Lowest energy at 2 flux quanta per cell in a rectangular lattice with plane group pg

A spinless charge in the infinite plane has H = (−i∇ − A)² + V, with

V = −0.05 C₁ − 0.1 C₂ − 0.05 C₃
C₁ = cos x
C₂ = sin x cos y
C₃ = sin 2y

The coordinates are the phases bᵢ·r of the cell's reciprocal basis, so ∇² = ∂x² + 0.5∂y², with energies in units of ħ²b₁²/2m. Reciprocal vectors G = (h, j) have integer entries, and |G|² = h² + 0.5j². Lengths are in units of 1/b₁. The field B = curl A is uniform, and B times the cell's area is 2π × 2. Bound the bottom E₀ of the spectrum.

Bounds are rounded outwards (lower ones down, upper ones up) unless marked ≈, and the factors exp(−X/2) and √(1 − exp(−X)) below are rounded up. Percentages come from the printed numbers.

The cell's area is 4π²/√0.5, so B ≈ 0.22507908, and without V the Landau levels are (2n + 1)B. Term by term V ≥ −(0.05×1 + 0.1×1 + 0.05×1) = −0.2, and subdividing the cell proves V ≥ v = −0.144. Hence E₀ ≥ B + v ≥ 0.0810. By the diamagnetic inequality, E₀ is also at least its value with no field, which plane waves put above −0.0036. To mix the two, let K = (−i∇ − A)² ≥ B and write H = 0.9K + (0.1K + V). The bracket is at least the bottom of −0.1∇² + V, which plane waves put above −0.0319. So E₀ ≥ 0.9B − 0.0319 ≥ 0.1706, better than either.

Let P project on the lowest Landau level. It turns a wave exp(iG·r) into exp(−X/2) times a unitary, with X = |G|²/2B. These are the waves of V and V²:

wave | G² | sum of coefficients' sizes ≤ | X | exp(−X/2) ≤
C₁ | 1 | 1 | 2.22 | 0.330
C₂ | 1.5 | 1 | 3.3322 | 0.189
C₃ | 2 | 1 | 4.44 | 0.109
C₄ = sin x sin y | 1.5 | 1 | 3.3322 | 0.189
C₅ = cos 2y | 2 | 1 | 4.44 | 0.109
C₆ = cos x sin 2y | 3 | 1 | 6.66 | 0.036
C₇ = cos 2x | 4 | 1 | 8.89 | 0.012
C₈ = sin 2x cos y | 4.5 | 1 | 10.0 | 0.007
C₉ = sin x sin 3y | 5.5 | 1 | 12.2 | 0.003
C₁₀ = cos 2x cos 2y | 6 | 1 | 13.3 | 0.002
C₁₁ = cos 4y | 8 | 1 | 17.8 | 0.001

So ‖PVP‖ ≤ 0.05×0.33 + 0.1×0.189 + 0.05×0.109 = 0.04085. Each wave leaks out of the level with amplitude √(1 − exp(−X)), so the squared coupling to higher levels is at most (0.05×0.945 + 0.1×0.982 + 0.05×0.995)² ≤ 0.03811. It's also at most ‖PV²P‖, and
V² = 0.005 + 0.005 C₄ + 0.0025 C₅ + 0.005 C₆ − 0.00125 C₇ + 0.005 C₈ + 0.005 C₉ − 0.0025 C₁₀ − 0.00125 C₁₁
makes that at most 0.005 + 0.005×0.189 + 0.0025×0.109 + 0.005×0.036 + 0.00125×0.012 + 0.005×0.007 + 0.005×0.003 + 0.0025×0.002 + 0.00125×0.001 ≤ 0.00647. The two blocks of H are at least B − 0.04085 ≥ 0.18422 and 3B + v ≥ 0.53123. The 2×2 matrix with that diagonal and squared coupling 0.00647 gives E₀ ≥ 0.1664, which is no improvement. From above, the level's Gaussian state damps each wave by exp(−X). Centred at (1/6, 1/6)π, where C₁ ≈ 0.87, C₂ ≈ 0.43 and C₃ ≈ 0.87, it gives E₀ ≤ 0.2184.

The unitaries for (1, 0) and (0, 1) commute up to exp(±2πi × 1/2), so they reduce to 2×2 clock and shift matrices, times phases exp(iθ₁) and exp(iθ₂). Now let P keep N levels. At each θ, Ritz's method gives an upper bound. Any E < (2N + 1)B + v is a lower one if no eigenvalue falls below it on subtracting [PV²P − (PVP)²]/[(2N + 1)B + v − E] (Schur). The best state's energy is stationary in θ, so a grid of half-spacing δ misses it by at most ½Σ|V(G)|(|h| + |j|)²δ² ≈ 0.325δ², an allowance that the lower bounds include.

N | (2N + 1)B + v | E₀ ≥ | E₀ ≤ | width/(B − E₀) | allowance for θ | time
1 | 0.53 | 0.1863 | 0.1972 | 36% | 0.00028 | 0.3 s
2 | 0.98 | 0.1924 | 0.1971 | 16% | 3.1×10⁻⁵ | 0.4 s
4 | 1.88 | 0.1945 | 0.1961 | 5.3% | 3.1×10⁻⁵ | 0.4 s
8 | 3.68 | 0.194978 | 0.195036 | 0.19% | 3.4×10⁻⁶ | 0.7 s
32 | 14.49 | 0.1949831 | 0.1949866 | 0.012% | 3.4×10⁻⁶ | 2.8 s

So 0.1949831 ≤ E₀ ≤ 0.1949866, and the lattice lowers the energy by between 0.0300924 and 0.0300960. The lowest level's upper bound alone finds 93% of the proved 0.0300924. At other fields:

flux quanta | B | E₀ | B − E₀
0 | 0 | [−0.0036, −0.0035] | [0.0035, 0.0036]
1 | 0.11254 | [0.1016, 0.1018] | [0.0107, 0.0110]
2 | 0.22507908 | [0.1949831, 0.1949866] | [0.0300924, 0.0300960]
4 | 0.45016 | [0.4047, 0.4048] | [0.0453, 0.0455]